Stability against breakup of charges (−1, −1, −1, +5, −2) of masses (5, 2, 1.5, 1, 1) in a plane

Five point charges move in a continuous plane, with H = Σ pᵢ²/2mᵢ + Σᵢ<ⱼ qᵢqⱼ/rᵢⱼ and ħ = 1. Particles 1 to 5 have charges −1, −1, −1, +5, −2 and masses 5, 2, 1.5, 1, 1. E is the bottom of the spectrum, at zero total momentum. Labels such as 14 name groups of particles. Is there a bound state, and by how much?

All bounds are rounded outwards (lower ones down, upper ones up). Percentages come from the printed numbers and, except the first trial function's, are rounded down.

By the HVZ theorem the continuum starts at the lowest breakup into two fragments. A trial energy proves binding only against lower bounds on those. A fragment with no attraction counts as 0, and a pair with attraction −g/r and ν = 1/mᵢ + 1/mⱼ has −2g²/ν. Triples are bounded below by a verified local energy (Barta) or by their pairs, and quadruples by a splitting into triples. Upper bounds come from Gaussians or from their own breakups. Rounded outwards:
14: g = 5, ν = 1.2, energy [−41.667, −41.666]
24: g = 5, ν = 1.5, energy [−33.334, −33.333]
34: g = 5, ν = 5/3, energy −30
45: g = 10, ν = 2, energy −100
124: [−74.095, −73.894], at least 77% below its pair 14
134: [−69.876, −69.682], at least 67% below its pair 14
145: [−128.213, −127.765], at least 27% below its pair 45
234: [−60.182, −60.017], at least 80% below its pair 24
245: [−120.144, −119.774], at least 19% below its pair 45
345: [−117.292, −116.940], at least 16% below its pair 45
1234: [−97.768, −94.610]
1245: [−146.642, −142.219]
1345: [−143.429, −139.439]
2345: [−134.517, −131.377]

The breakups are:
fragments | their charges | energy
1245 + 3 | +1, −1 | [−146.642, −142.219]
1345 + 2 | +1, −1 | [−143.429, −139.439]
2345 + 1 | +1, −1 | [−134.517, −131.377]
145 + 23 | +2, −2 | [−128.213, −127.765]
245 + 13 | +2, −2 | [−120.144, −119.774]
345 + 12 | +2, −2 | [−117.292, −116.940]
123 + 45 | −3, +3 | −100
1234 + 5 | +2, −2 | [−97.768, −94.610]
124 + 35 | +3, −3 | [−74.095, −73.894]
134 + 25 | +3, −3 | [−69.876, −69.682]
234 + 15 | +3, −3 | [−60.182, −60.017]
235 + 14 | −4, +4 | [−41.667, −41.666]
135 + 24 | −4, +4 | [−33.334, −33.333]
125 + 34 | −4, +4 | −30
1235 + 4 | −5, +5 | 0
The threshold is in [−146.642, −142.219]. If the lowest breakup has oppositely charged fragments, their 1/r tail binds them. Here every breakup is of that type. So the system is bound whatever a trial function gives.

A first trial function is exp(−Σ aᵢⱼrᵢⱼ²), with a₁₄ = 15, a₂₄ = 4.5, a₃₄ = 1.4, a₄₅ = 36 and the rest zero. Its kinetic energy is Σaν ≈ (15 × 1.2 + 4.5 × 1.5 + 1.4 × 5/3 + 36 × 2) ≈ 99.1. Each ⟨1/r⟩ is √(2π/Ω), where Ω is the pair's resistance in a network of conductances aᵢⱼ: Ω₁₂ = 0.2889, Ω₁₃ = 0.7810, Ω₁₄ = 0.06667, Ω₁₅ = 0.09444, Ω₂₃ = 0.9365, Ω₂₄ = 0.2222, Ω₂₅ = 0.2500, Ω₃₄ = 0.7143, Ω₃₅ = 0.7421, Ω₄₅ = 0.02778. The potential energy is 4.664 + 2.836 − 5 × 9.708 + 2 × 8.157 + 2.590 − 5 × 5.318 + 2 × 5.013 − 5 × 2.966 + 2 × 2.910 − 10 × 15.04 ≈ −198.1. The total, about −99.0, is 32% short of −146.642.

Sums of such Gaussians, with every aᵢⱼ locally optimized as a random search adds terms, under a growing cap on their widths, give in ball arithmetic the upper bounds U. Margins are relative, and rounded down.
Gaussians | U | margin below −146.642 | below −142.219 (no proof) | seconds
1 | −109.2 | −25.6% | −23.3% | 0.02
4 | −135.2 | −7.81% | −4.94% | 0.1
12 | −144.5 | −1.47% | 1.60% | 0.5
35 | −147.191 | 0.374% | 3.49% | 1.8
100 | −147.976 | 0.909% | 4.04% | 5.9
300 | −148.133 | 1.01% | 4.15% | 33

U first passes −146.642 with 35 Gaussians. The system is bound, by at least 1.49. A separate splitting of H into triples gives E ≥ −158.31, so the binding energy is at most 16.1.

In the last trial state (⟨1/r⟩ is rounded so as to raise the energy, and ⟨r⟩ is uncertified):
pairs | qᵢqⱼ | ⟨1/r⟩ | ⟨r⟩ | ⟨r⟩ of the pair alone
12 | +1 | 8.6283 | 0.198 | –
13 | +1 | 7.0796 | 0.250 | –
14 | −5 | 16.373 | 0.121 | 0.120
15 | +2 | 10.946 | 0.151 | –
23 | +1 | 5.7377 | 0.297 | –
24 | −5 | 11.213 | 0.183 | 0.150
25 | +2 | 8.2462 | 0.208 | –
34 | −5 | 8.8395 | 0.239 | 0.167
35 | +2 | 6.8387 | 0.260 | –
45 | −10 | 18.764 | 0.109 | 0.100